Proving Temple's hypothesis for ¹A₁, ³A₁ and ³B₂ in LiHe₂H⁶⁺ (square, R = 1.25 bohr)

Two electrons move in the continuum around fixed nuclei: Li, He(1), H and He(2) go round a square of side R, where R = 1.25. In atomic units Ĥ = h₁ + h₂ + 1/r₁₂, with h = −∇²/2 − 3/r_Li − 2/r_He(1) − 1/r_H − 2/r_He(2). Energies omit the nuclear repulsion, 2·2/1.25 + 2·6/1.25 + 3/1.7678 + 4/1.7678 ≈ 16.760. The point group is C2v, with Li at (0, 0, 0.66), He(1) at (0, 0.88, −0.22), H at (0, 0, −1.10) and He(2) at (0, −0.88, −0.22). In each of the sectors ¹A₁ (totally symmetric), ³A₁ and ³B₂ (transforming like y), the levels are E₀ ≤ E₁ ≤ …, with each multiplet counted once. How much repulsion must a bound on E₁ keep for Temple's inequality to bound E₀?

Bounds are rounded outwards (lower ones and ρ down, upper ones up). Gaps and widths come from the printed numbers, and the gaps are rounded up.

For a normalized ψ of K symmetrized correlated Gaussians, λ = ⟨Ĥ⟩ is an upper bound and r = (Ĥ − λ)ψ is the residual. If λ < ρ ≤ E₁, then (Ĥ − E₀)(Ĥ − ρ) ≥ 0, which gives Temple's E₀ ≥ λ − ‖r‖²/(ρ − λ). Even with half its kinetic energy, h is certified to stay above −14.3. So with T the electrons' kinetic energy and any s > 0, Ĥ + c ≥ (T + s)/2 for c = 28.6 + s/2. Dividing the product by Ĥ + c discounts the residual's short wavelengths, and gives the weighted bound E₀ ≥ λ − μ(ρ + c)/(ρ − λ) for a certified μ ≥ 2⟨r|(T + s)⁻¹|r⟩. Both norms are rounded up far enough to cover the rounding of λ.

The states of h below −1.58 are counted by the eigenvalues above 1 of its Birman–Schwinger kernel. Expanding that in 2024 Sturmians, with a bound on the rest, shows that eigenvalue number 29 is at most 0.962, so there are only 28: 12×a₁ + 7×b₂ + 6×b₁ + 3×a₂. Gaussian orbitals |i⟩ approximate those, and 2×b₁ + 5×a₁ + 3×b₂ + a₂ more, marked °, allow for correlation. Bounds on their residuals prove h ≥ Σ eᵢ|i⟩⟨i| − 1.58(1 − P), where P projects on all 39. These are the main ones used below, with their radius about the centre of charge, their mean inverse distance from each kind of centre (which shows where they sit) and their e:

orbital | √⟨r²⟩ | ⟨1/r_Li⟩ | ⟨1/r_He(1)⟩ | ⟨1/r_H⟩ | e
1a₁ | 0.806 | 2.77 | 0.90 | 0.63 | −8.439
2a₁ | 1.03 | 1.27 | 1.23 | 1.00 | −6.183
1b₂ | 1.10 | 0.86 | 1.46 | 0.76 | −5.957
3a₁ | 1.4 | 0.72 | 0.96 | 1.26 | −4.084
4a₁ | 1.7 | 0.87 | 0.66 | 0.71 | −3.665
2b₂ | 1.5 | 0.90 | 0.78 | 0.62 | −3.502
5a₁ | 1.7 | 0.84 | 0.70 | 0.60 | −3.144
6a₁ | 2.1 | 0.64 | 0.55 | 0.57 | −2.808
3b₂ | 2.2 | 0.52 | 0.63 | 0.50 | −2.774
8a₁ | 2.8 | 0.48 | 0.49 | 0.48 | −2.118
14a₁° | 2.1 | 0.92 | 0.78 | 0.81 | −1.010
15a₁° | 2.1 | 0.92 | 0.84 | 1.19 | −0.923

Without repulsion a configuration has its bare energy, the sum of its e. A state with an electron outside P is only known to lie above −8.439 − 1.58 = −10.019, a ceiling on every bound from these orbitals. Bazley's projection restores part of the repulsion: by Cauchy–Schwarz, 1/r₁₂ is at least the operator that is (Q r₁₂ Q)⁻¹ on a set Q of configurations and 0 elsewhere, so that replacement lowers every level. A bound is set either by an eigenvalue of the matrix inside Q or by something left outside. Q starts from the lowest two configurations. Each later step adds the lowest one outside if that holds the bound down, and otherwise the one that gains most at that step. The first few give a certificate: with their bare energies D on a diagonal and a rounded matrix M ≥ Q r₁₂ Q, completing squares in D + M⁻¹ − x leaves as many negative ones as there are eigenvalues below x. That is done with the exact M⁻¹ and shown rounded, without terms under 0.0005, and rounding M and x can leave it a little below the table's row for the same configurations. The conclusions use each table's last row, and not these short certificates. Each table also shows how far below λ the two bounds on E₀ fall with that ρ, rounded up.

¹A₁ has 17·18/2 (a₁⊗a₁) + 10·11/2 (b₂⊗b₂) + 8·9/2 (b₁⊗b₁) + 4·5/2 (a₂⊗a₂) = 254 configurations. With K = 256 (110 s), λ = −15.3383105, ‖r‖² = 0.369, s = 5, c = 31.1 and μ = 7.31×10⁻⁶.

added to Q | its bare energy | ρ set by | ρ | ρ − λ | Temple gap | weighted gap
nothing |  | 1a₁ 2a₁ | −14.622 | 0.7163105 | 0.516 | 0.0001682
(1a₁)² | −8.439 − 8.439 = −16.878 | 1a₁ 2a₁ | −14.622 | 0.7163105 | 0.516 | 0.0001682
1a₁ 2a₁ | −8.439 − 6.183 = −14.622 | Q's matrix | −13.672 | 1.6663105 | 0.222 | 0.0000765
1a₁ 5a₁ | −8.439 − 3.144 = −11.583 | Q's matrix | −13.654 | 1.6843105 | 0.220 | 0.0000758
1a₁ 4a₁ | −8.439 − 3.665 = −12.104 | Q's matrix | −13.641 | 1.6973105 | 0.218 | 0.0000752
(1b₂)² | −5.957 − 5.957 = −11.914 | Q's matrix | −13.629 | 1.7093105 | 0.216 | 0.0000748
1a₁ 6a₁ | −8.439 − 2.808 = −11.247 | Q's matrix | −13.620 | 1.7183105 | 0.215 | 0.0000744
all 254 |  | Q's matrix | −13.504 | 1.8343105 | 0.202 | 0.0000702

Dropping the repulsion already gives ρ > λ. For the first three, with x = −13.656:

rows of M | rows of M⁻¹, to four decimals | diagonal of D + M⁻¹ − x
0.802  −0.236  −0.076 | 1.3388  0.2837  0.0885 | −1.8832
−0.236  1.167  −0.171 | 0.2837  0.9299  0.1063 | −0.0361
−0.076  −0.171  1.698 | 0.0885  0.1063  0.6036 | 2.6766

The quadratic form is about 2.677(v₃ + 0.033v₁ + 0.040v₂)² − 1.886(v₁ − 0.149v₂)² + 0.0012v₂². Outside Q nothing is below 1a₁ 3a₁ at −12.523, so E₁ ≥ −13.656, against the table's −13.654.

³A₁ has 17·16/2 (a₁⊗a₁) + 10·9/2 (b₂⊗b₂) + 8·7/2 (b₁⊗b₁) + 4·3/2 (a₂⊗a₂) = 215 configurations. With K = 256 (89 s), λ = −13.823230, ‖r‖² = 0.380, s = 5, c = 31.1 and μ = 1.44×10⁻⁵.

added to Q | its bare energy | ρ set by | ρ | ρ − λ | Temple gap | weighted gap
nothing |  | 1a₁ 3a₁ | −12.523 | 1.300230 | 0.293 | 0.000206
1a₁ 2a₁ | −8.439 − 6.183 = −14.622 | 1a₁ 3a₁ | −12.523 | 1.300230 | 0.293 | 0.000206
1a₁ 3a₁ | −8.439 − 4.084 = −12.523 | 1a₁ 4a₁ | −12.104 | 1.719230 | 0.222 | 0.000160
1a₁ 4a₁ | −8.439 − 3.665 = −12.104 | Q's matrix | −11.919 | 1.904230 | 0.200 | 0.000146
1a₁ 8a₁ | −8.439 − 2.118 = −10.557 | Q's matrix | −11.908 | 1.915230 | 0.199 | 0.000145
1a₁ 14a₁° | −8.439 − 1.010 = −9.449 | Q's matrix | −11.901 | 1.922230 | 0.198 | 0.000144
1a₁ 15a₁° | −8.439 − 0.923 = −9.362 | Q's matrix | −11.896 | 1.927230 | 0.198 | 0.000144
all 215 |  | Q's matrix | −11.870 | 1.953230 | 0.195 | 0.000142

Dropping the repulsion already gives ρ > λ. For the first three, with x = −11.92:

rows of M | rows of M⁻¹, to four decimals | diagonal of D + M⁻¹ − x
1.393  −0.098  −0.177 | 0.7301  0.0379  0.0755 | −1.9719
−0.098  1.663  0.113 | 0.0379  0.6061  −0.0373 | 0.0031
−0.177  0.113  1.656 | 0.0755  −0.0373  0.6145 | 0.4305

The quadratic form is about −1.972(v₁ − 0.019v₂ − 0.038v₃)² + 0.433(v₃ − 0.083v₂)² + 0.0009v₂². Outside Q nothing is below 1a₁ 5a₁ at −11.583, so E₁ ≥ −11.92, against the table's −11.919.

³B₂ has 17·10 (a₁⊗b₂) + 8·4 (b₁⊗a₂) = 202 configurations. With K = 256 (87 s), λ = −13.6049420, ‖r‖² = 0.306, s = 5, c = 31.1 and μ = 8.59×10⁻⁶.

added to Q | its bare energy | ρ set by | ρ | ρ − λ | Temple gap | weighted gap
nothing |  | 2a₁ 1b₂ | −12.140 | 1.4649420 | 0.209 | 0.0001112
1a₁ 1b₂ | −8.439 − 5.957 = −14.396 | 2a₁ 1b₂ | −12.140 | 1.4649420 | 0.209 | 0.0001112
2a₁ 1b₂ | −6.183 − 5.957 = −12.140 | 1a₁ 2b₂ | −11.941 | 1.6639420 | 0.184 | 0.0000990
1a₁ 2b₂ | −8.439 − 3.502 = −11.941 | Q's matrix | −11.526 | 2.0789420 | 0.148 | 0.0000809
2a₁ 3b₂ | −6.183 − 2.774 = −8.957 | Q's matrix | −11.519 | 2.0859420 | 0.147 | 0.0000807
1b₂ 3a₁ | −5.957 − 4.084 = −10.041 | Q's matrix | −11.514 | 2.0909420 | 0.147 | 0.0000805
3a₁ 2b₂ | −4.084 − 3.502 = −7.586 | Q's matrix | −11.510 | 2.0949420 | 0.147 | 0.0000804
all 202 |  | Q's matrix | −11.474 | 2.1309420 | 0.144 | 0.0000792

Dropping the repulsion already gives ρ > λ. For the first three, with x = −11.527:

rows of M | rows of M⁻¹, to four decimals | diagonal of D + M⁻¹ − x
1.408  −0.101  −0.115 | 0.7180  0.0454  0.0549 | −2.1510
−0.101  1.637  −0.033 | 0.0454  0.6140  0.0166 | 0.0010
−0.115  −0.033  1.531 | 0.0549  0.0166  0.6577 | 0.2437

The quadratic form is about −2.151(v₁ − 0.021v₂ − 0.026v₃)² + 0.245(v₃ + 0.073v₂)² + 0.0007v₂². Outside Q nothing is below 1a₁ 3b₂ at −11.213, so E₁ ≥ −11.527, against the table's −11.526.

Below, E₀ is enclosed by λ and the smallest gap. Separate Ritz calculations bound E₁ from above. The width of E₀'s enclosure is given relative to the ionization energy (the ion's ground energy, from a separate trial function, less this level's upper bound: −8.436 + 15.338 = 6.902 for ¹A₁, −8.436 + 13.823 = 5.387 for ³A₁, −8.436 + 13.604 = 5.168 for ³B₂).

sector | leading configurations of E₀ → E₁ (uncertified) | E₀ | width | E₁ | E₁ − E₀
¹A₁ | (1a₁)² (94%) → 1a₁ 2a₁ (92%) | [−15.3383807, −15.3383105] | 0.0010% | [−13.504, −13.399] | [1.834, 1.940]
³A₁ | 1a₁ 2a₁ (over 99%) → 1a₁ 3a₁ (98%) | [−13.823372, −13.823230] | 0.0026% | [−11.87, −11.851] | [1.953, 1.973]
³B₂ | 1a₁ 1b₂ (over 99%) → 2a₁ 1b₂ (98%) | [−13.6050212, −13.6049420] | 0.0015% | [−11.474, −11.457] | [2.130, 2.149]

The second Ritz value of ψ's Gaussians, −11.836 in ³A₁ and −11.454 in ³B₂, is above E₁ and would be a false ρ. The lowest triplet is ³A₁, as the same methods give ³B₂ ≥ −13.6050212, ³B₁ ≥ −12.031 and ³A₂ ≥ −10.878.